Cutting planes from counting electrons and coupling spins: 5 electrons in 6 orbitals of the radical cation of propargyl alcohol with its C2–C3 bond stretched to 2.15 Å

C₃H₄O⁺, the radical cation of propargyl alcohol (SMILES C#CCO, with its heavy atoms numbered from the left), with its C2–C3 bond stretched from 1.43 to 2.15 Å. Bond lengths in Å: C1–C2 1.21; C3–H6 1.12. We keep 5 electrons in 6 localized ROHF/6-31G orbitals of the doublet, and freeze the other 24. Filled in the mean field: 1 = σ(C2–C3), 2 = σ(C3–H6). Half filled: 3 = π(C1–C2). Empty: 4 = π*(C1–C2), 5 = σ*(C2–C3), 6 = σ*(C3–H6).

H = Σ h_pq E_pq + ½ Σ (pq|rs)(E_pq E_rs − δ_qr E_ps), where E_pq = a_p†a_q + b_p†b_q, and a and b annihilate up and down electrons. Our bounds are for this finite model, defined by these rounded integrals, with h_pq = h_qp, (pq|rs) = (qp|rs) = (rs|pq) and all others zero. Repulsion integrals under 8 were replaced by their mean field. All energies are in millihartree.
h11 = −2318, h22 = −2413, h33 = −1787, h44 = −1524, h55 = −1962, h66 = −1523, h12 = −67, h14 = −16, h16 = −18, h23 = −8, h24 = 16, h25 = 69, h26 = −132, h34 = 287, h36 = 2, h46 = −21, h56 = 95
(11|11) = 577, (11|22) = 302, (11|33) = 364, (11|44) = 414, (11|55) = 445, (11|66) = 287, (22|22) = 698, (22|33) = 174, (22|44) = 187, (22|55) = 459, (22|66) = 634, (33|33) = 490, (33|44) = 490, (33|55) = 253, (33|66) = 169, (44|44) = 516, (44|55) = 283, (44|66) = 180, (55|55) = 570, (55|66) = 435, (66|66) = 630
(12|12) = 9, (13|13) = 24, (14|14) = 45, (15|15) = 111, (25|25) = 35, (26|26) = 160, (34|34) = 146, (45|45) = 13, (56|56) = 25
(11|12) = 17, (11|15) = 88, (11|16) = −10, (11|25) = −28, (11|26) = 50, (11|34) = −122, (11|56) = −18, (22|14) = 8, (22|15) = −91, (22|16) = 25, (22|23) = 16, (22|24) = −16, (22|26) = 17, (22|34) = −37, (33|15) = 84, (33|16) = −10, (33|23) = −8, (33|25) = −12, (33|26) = 15, (33|34) = 14, (33|56) = −10, (44|15) = 101, (44|16) = −11, (44|23) = −9, (44|24) = 8, (44|25) = −15, (44|26) = 18, (44|34) = −15, (44|56) = −12, (55|12) = 13, (55|15) = −65, (55|25) = −17, (55|26) = 113, (55|34) = −73, (66|12) = −8, (66|15) = −86, (66|16) = 24, (66|23) = 14, (66|24) = −14, (66|26) = −22, (66|34) = −34
(12|25) = −16, (12|26) = 14, (12|56) = −11, (13|14) = −31, (13|35) = 12, (13|45) = −16, (14|35) = −15, (14|45) = 23, (15|16) = −9, (15|26) = −34, (15|34) = −39, (16|25) = −9, (16|26) = −9, (16|56) = −10, (25|26) = −10, (25|56) = 26, (35|45) = −8

How far can a lower bound on the energy E of the lowest doublet be raised by linear inequalities that can be derived by hand, with no new matrix conditions? The variational 2-RDM (two-electron reduced density matrix) lower bound, or bootstrap, is a semidefinite program. Its unknowns are the one- and two-body moments (expectation values), and it minimizes ⟨H⟩ under conditions that the true state meets. The moments that it finds, the minimizer, need not be those of any state. They can be taken real, and averaged over spin rotations. For an open shell, averaging over rotations makes the program smaller but the bound weaker. We start with the sum rules ⟨N⟩ = 5, ⟨E_pq N⟩ = 5⟨E_pq⟩ and ⟨S²⟩ = ¾, and with ⟨O†O⟩ ≥ 0 for every O that removes two electrons (the P condition), adds two (Q) or moves one (G). At each step we try several further conditions, and keep the cheapest that gains at least two thirds as much as the best.

For orbital 1, say, α1 = a1†a1, β1 = b1†b1, α1′ = 1 − α1, n1 = E11, m1 = 2 − n1, q1 = n1 − 1, S1 is its spin, and z1, s1 and d1 project on zero, single and double occupation. A configuration lists the number of electrons in each orbital. The upper bound comes from a trial state, here the lowest doublet eigenvector, at −7770.655. Its main configurations, with their weights rounded down, are 221000 96.2%, 021020 1.2%, 201002 0.87%, 121010 0.58%, 120110 0.39%, 022100 0.17%. Numbers are computed in floating point unless they are called proved. Proved bounds are rounded outwards. Unproved energies and gains can be off by 1 in their last digit, as we round them so that they add up. Working uses the printed numbers, an expectation value given without working uses the unrounded moments, and a 0 may be a small number rounded.

Step 1. P, Q and G give −7777.999, which leaves a gap of 7.344. We show a few of the moments, rounded, in units of 10⁻⁴. We mostly pick ones that differ a lot from the trial state's, or that a test below depends on.
moment | meaning | trial state | minimizer
z2 | σ(C3–H6) empty | 98 | 131
m1m2 | holes in σ(C2–C3) times holes in σ(C3–H6) | 27 | 321
m2n5 | holes in σ(C3–H6) times electrons in σ*(C2–C3) | 53 | 346
m2n6 | holes in σ(C3–H6) times electrons in σ*(C3–H6) | 385 | 444
S2·S5 | spin correlation of σ(C3–H6) and σ*(C2–C3) | 4 | 22
E51² | a pair from σ(C2–C3) to σ*(C2–C3) | −2182 | −2557
E51E43 | electrons from σ(C2–C3) to σ*(C2–C3) and from π(C1–C2) to π*(C1–C2) | 744 | 1092
Against the trial state, the minimizer changes the terms of H that move no electrons by +9.97. Among the others, it saves most on moving a pair from σ(C2–C3) to σ*(C2–C3) (−4.15), then two electrons from σ(C2–C3) and π(C1–C2) to π*(C1–C2) and σ*(C2–C3) (−2.12), then a pair from σ(C3–H6) to σ*(C2–C3) (−1.91).

To find the numbered tests, we scan thousands of simple inequalities at the minimizer, and pick a few that it breaks, favouring short ones with a large estimated gain.

(1) X = β5 + β6 − α2′ takes integer values, so X(X − 1) ≥ 0.
⟨½X(X − 1)⟩ = ⟨α2′ − α2′β5 − α2′β6 + β5β6⟩ = 145 − 94 − 108 + 16 = −41, which is impossible. The trial state gives 4.4.

(2) W = S1·S2 − 3 S2·S5 vanishes unless σ(C3–H6) has an unpaired electron. If only orbital 1 has one too, W ≥ −¾, and if only 5 has, W ≥ −¾. If both have, W is −½ in the quartet and ½ ± ½√13 in the doublets. So, rounding down, W ≥ −(11/8) s2.
⟨(11/8) s2 + S1·S2 − 3 S2·S5⟩ = (11/8)(27) + (−30) − 3(22) ≈ −59, which is impossible. The trial state gives 7.7.

(3) The spin of σ*(C2–C3) can couple to σ(C3–H6) only while that holds one electron, and S2·S5 is −¾ in a singlet and ¼ in a triplet. So S2·S5 ≤ ¼ s2.
⟨¼ s2 − S2·S5⟩ = ¼(27) − 22 = −15.25, which is impossible. The trial state gives 1.2.

A triangle inequality says that the probabilities of an occupation pattern on three spin orbitals and of its opposite have a nonnegative sum.
A condition's cost is its number of Lagrange multipliers: one for an equation or inequality, and r(r + 1)/2 for each spin block with r rows, which makes 2034 for P, Q and G. Its gain is the rise in the bound when we add it and solve again.
condition | cost | gain
(1) alone | 1 | 0.687
(2) alone | 1 | 0.104
(3) alone | 1 | 0.092
(1), (2) and (3) | 3 | 0.687
(3) for every choice of orbitals | 30 | 0.157
(1) for every choice of orbitals | 60 | 0.695
(2) for every choice of orbitals | 120 | 0.144
all triangle inequalities | 440 | 1.121
We keep all triangle inequalities, and the gap falls to 6.223.

Step 2.
moment | meaning | trial state | minimizer
d5 | σ*(C2–C3) doubly occupied | 131 | 177
m1m2 | holes in σ(C2–C3) times holes in σ(C3–H6) | 27 | 308
m2n5 | holes in σ(C3–H6) times electrons in σ*(C2–C3) | 53 | 303
S1·S3 | spin correlation of σ(C2–C3) and π(C1–C2) | 11 | 62
E51 | an electron from σ(C2–C3) to σ*(C2–C3) | −638 | −683

(4) The spin of σ*(C2–C3) can't pair fully with σ(C2–C3) and π(C1–C2) at once. They have spin j ≤ 1, and its product with a spin ½ is at least −(j + 1)/2. So S5·(S1 + S3) ≥ −s5.
⟨s5 + S1·S5 + S3·S5⟩ = 111 + (−65) + (−83) = −37, which is impossible. The trial state gives 38. Mixing in 37/75 ≈ 49% of the trial state would repair it, so alone it can close at most that much of the gap.

(5) While σ*(C2–C3) holds one electron, the other orbitals have spin 0 or 1, to make ½ in all. Then S5·S = ½(S² + S5² − (S − S5)²) is ¾ or −¼. So S5·S ≥ −¼ s5.
⟨S5·S⟩ = ⟨¾ s5 + S1·S5 + S2·S5 + S3·S5 + S4·S5 + S5·S6⟩ = ¾(111) + (−65) + 10 + (−83) + (−24) + (−10) ≈ −89
⟨¼ s5 + S5·S⟩ = ¼(111) + (−89) ≈ −61, which is impossible. The trial state gives 9.9.

(6) The spin of π(C1–C2) can couple to σ(C2–C3) only while that holds one electron. So S1·S3 ≤ ¼ s1.
⟨¼ s1 − S1·S3⟩ = ¼(122) − 62 = −31.5, which is impossible. The trial state gives 18.2. So alone it can close at most 31.5/49.7 ≈ 63% of the gap.

condition | cost | gain
(4) alone | 1 | 0.046
(5) alone | 1 | 0.112
(6) alone | 1 | 0.071
(1) alone | 1 | 0.000
(5) for every choice of orbitals | 6 | 0.112
(6) for every choice of orbitals | 30 | 0.084
(4) for every choice of orbitals | 60 | 0.046
(1) for every choice of orbitals | 60 | 0.000
The last addition has cut the gain of (1) from 0.687 to 0.000. We keep (5) alone, and the gap falls to 6.111.

Step 3.
moment | meaning | trial state | minimizer
m1m2 | holes in σ(C2–C3) times holes in σ(C3–H6) | 27 | 312
m1n5 | holes in σ(C2–C3) times electrons in σ*(C2–C3) | 622 | 832
m2n5 | holes in σ(C3–H6) times electrons in σ*(C2–C3) | 53 | 307
q3n4 | excess electrons in π(C1–C2) times electrons in π*(C1–C2) | −26 | −123
E51E43 | electrons from σ(C2–C3) to σ*(C2–C3) and from π(C1–C2) to π*(C1–C2) | 744 | 1075

(7) X = α1′ + α2′ − α5 − α6 takes integer values, so X(X − 1) ≥ 0.
⟨½X(X − 1)⟩ = ⟨α5 + α6 + α1′α2′ − α1′α5 − α1′α6 − α2′α5 − α2′α6 + α5α6⟩ = 232 + 118 + 70 − 229 − 49 − 73 − 116 + 33 = −14, which is impossible. The trial state gives 14.7. So alone it can close at most 14/28.7 ≈ 49% of the gap.

(8) X = q3 + n4, the electrons in π(C1–C2) and π*(C1–C2) less 1, takes integer values, so X² ≥ X.
⟨X⟩ = ⟨q3 + n4⟩ = 10 + 172 = 182
⟨X²⟩ = ⟨1 + n4 − s3 + 2 d4 + 2 q3n4⟩ = 10000 + 172 − 9867 + 2(46) + 2(−123) = 151
⟨½X(X − 1)⟩ = ½(151) − ½(182) = −15.5, which is impossible. The trial state gives 36. So alone it can close at most 15.5/51.5 ≈ 30% of the gap.

condition | cost | gain
(7) alone | 1 | 0.116
(8) alone | 1 | 0.046
(6) alone | 1 | 0.056
(8) for every choice of orbitals | 15 | 0.046
(6) for every choice of orbitals | 30 | 0.056
We keep (7) alone, and the gap falls to 5.995.

One more scan finds no promising inequality that differs much from the earlier tests, so we stop.

Erdahl's T1 condition is ⟨O†O + OO†⟩ ≥ 0 for any sum O of products of three annihilators. The three-body terms cancel. T2 is like T1, but for products of a creator followed by two annihilators. T2′ extends T2 by letting each of its two squares add its own single annihilators, on any of the same orbitals, to O.
These three additions cost 442, and close 18% of the gap. Leaving out each addition in turn would lose 1.143, 0.073 and 0.116. For comparison, P, Q and G would leave 1.984 with all of T1 at a cost of 2695, or 0.141 with all of T2′ at a cost of 30201. On top of all of T2′, our inequalities would add next to nothing.

For the member of the multiplet with Sz = S, which S₊ annihilates, instead of the average over rotations, P, Q and G alone would cost 5772 and leave an energy gap of 4.240.

For the conditions that we kept, the Lagrange multipliers write H as a constant plus terms with nonnegative expectation values (a sum-of-squares certificate, too long to print). Rounding them and the trial state, checking in exact arithmetic and rounding the result outwards proves −7776.650 ≤ E ≤ −7770.654.
Evaluating the certificate in the trial state shows where the remaining gap is, rounded so as to add up: 1.027 in P, 0.800 in Q, 3.528 in G, 0.388 in all triangle inequalities, 0.027 in (5) and 0.225 in (7).